A ground-state bootstrap for a spin-½ chain with XXZ, ZIZ and XX terms

Each site n ∈ ℤ has a spin ½, with Pauli matrices Xₙ, Yₙ, Zₙ, and

H = Σₙ [−XₙXₙ₊₁Zₙ₊₂ − ZₙZₙ₊₂ − XₙXₙ₊₁].

Without a trial state, bound ⟨Zₙ⟩ and the energy per site, e, in every translation-invariant ground state.

Bounds are rounded outwards (lower ones down, upper ones up). Widths and percentages come from the printed bounds.

A ground state is stationary and no local operator A can lower its energy, so ⟨[H, A]⟩ = 0 and ⟨A†[H, A]⟩ ≥ 0. Here

[H, Xₙ] = 2i(−Zₙ₋₂Yₙ − YₙZₙ₊₂ − Xₙ₋₂Xₙ₋₁Yₙ),
[H, Yₙ] = 2i(−Xₙ₋₁Zₙ − ZₙXₙ₊₁ + Zₙ₋₂Xₙ + XₙZₙ₊₂ + Xₙ₋₂Xₙ₋₁Xₙ − Xₙ₋₁ZₙZₙ₊₁ − ZₙXₙ₊₁Zₙ₊₂),
[H, Zₙ] = 2i(Xₙ₋₁Yₙ + YₙXₙ₊₁ + Xₙ₋₁YₙZₙ₊₁ + YₙXₙ₊₁Zₙ₊₂).

A semidefinite program over locally translation-invariant density matrices on four spins gives only ⟨Zₙ⟩ ≤ 1. Each line adds one equation, or the real part of one inequality, rescaled and with its strings translated to the origin. It was picked for its gain and brevity, from up to 12 violated ones tried at that step. Its value at the previous optimum and the program's new bound follow. Any last steps that gained almost nothing are left out.
- A = Y₁X₂: ⟨Z₁ + Z₁Z₃ − X₁X₂Z₃ + X₁Z₂X₃ + Z₁Y₂Y₃ + Y₁Y₂Z₄ − Z₁X₃X₄ − X₁X₂X₃X₄⟩ = 0 (was 2.00), and now ⟨Zₙ⟩ ≤ 0.862.

Starting afresh from e ≤ 1.582:
- A = Z₁ − iY₁X₂: ⟨Z₁ − 2X₁X₂ + X₁X₃ − 2Z₁Z₃ − 2X₁X₂Z₃⟩ ≤ −1 (was 4.22), and now e ≤ 0.099.
- A = Y₁Y₂ − 2Z₁Z₂: ⟨5X₁X₂ + 4X₁X₃ + 2Z₁Z₃ + 5X₁X₂Z₃ + 2X₁X₃Z₄⟩ ≥ 0 (was −3.38), and now e ≤ −0.057.
- A = 2X₁ − 2iY₁ + iY₁Z₂: ⟨16Z₁ + 14X₁X₂ − 4Z₁Z₂ + 18Z₁Z₃ − 4Z₁Z₄ + 15X₁X₂Z₃ − 4Z₁Z₂Z₃ − 4X₁X₂Z₄ − 4Z₁Z₃Z₄ − 4X₁X₂Z₃Z₄⟩ ≥ 0 (was −9.08), and now e ≤ −0.118.
No short condition was found that clearly improves ⟨Zₙ⟩ ≥ −1.

The state may be averaged over complex conjugation and over the Pauli strings that commute with H, which settles many equations. With the remaining ones that fit the window (for single strings A within it), and the inequalities of all A on k adjacent spins, the bounds are as follows. Widths are those of e, relative to the estimate |e| ≈ 1.46167 from the trial state below.

spins | k | equations | ⟨Zₙ⟩ | e | width / |e| | time
3 | 1 | 0 | −1 to 1 | −1.667 to 0.183 | 127% | 0.07 s
4 | 2 | 2 | −1 to 0.862 | −1.582 to −0.305 | 87% | 0.1 s
5 | 3 | 10 | −1 to 0.824 | −1.489 to −0.715 | 53% | 0.7 s
6 | 3 | 44 | −1 to 0.809 | −1.478 to −0.733 | 51% | 7 s

A matrix-product state of bond dimension 32 has ⟨Zₙ⟩ = 0.7598 and proves e ≤ −1.46167. On six spins:

conditions | ⟨Zₙ⟩
equations only | −1 to 0.809
equations, k = 1 | −1 to 0.809
equations, k = 2 | −1 to 0.809
equations, k = 3 | −1 to 0.809
e ≤ −1.46167 only | 0.582 to 0.828
equations, k = 3, e ≤ −1.46167 | 0.651 to 0.775

The interval from commutators, of width 1.809, is 7.4 times wider than the one from the trial energy, of width 0.246. On six spins positivity alone gives e ≥ −1.478, and commutators add nothing to these digits. Without a trial state, the best bounds are −1 ≤ ⟨Zₙ⟩ ≤ 0.809 and −1.478 ≤ e ≤ −0.733. They come from the first table's row for six spins. The programs' certificates are not printed.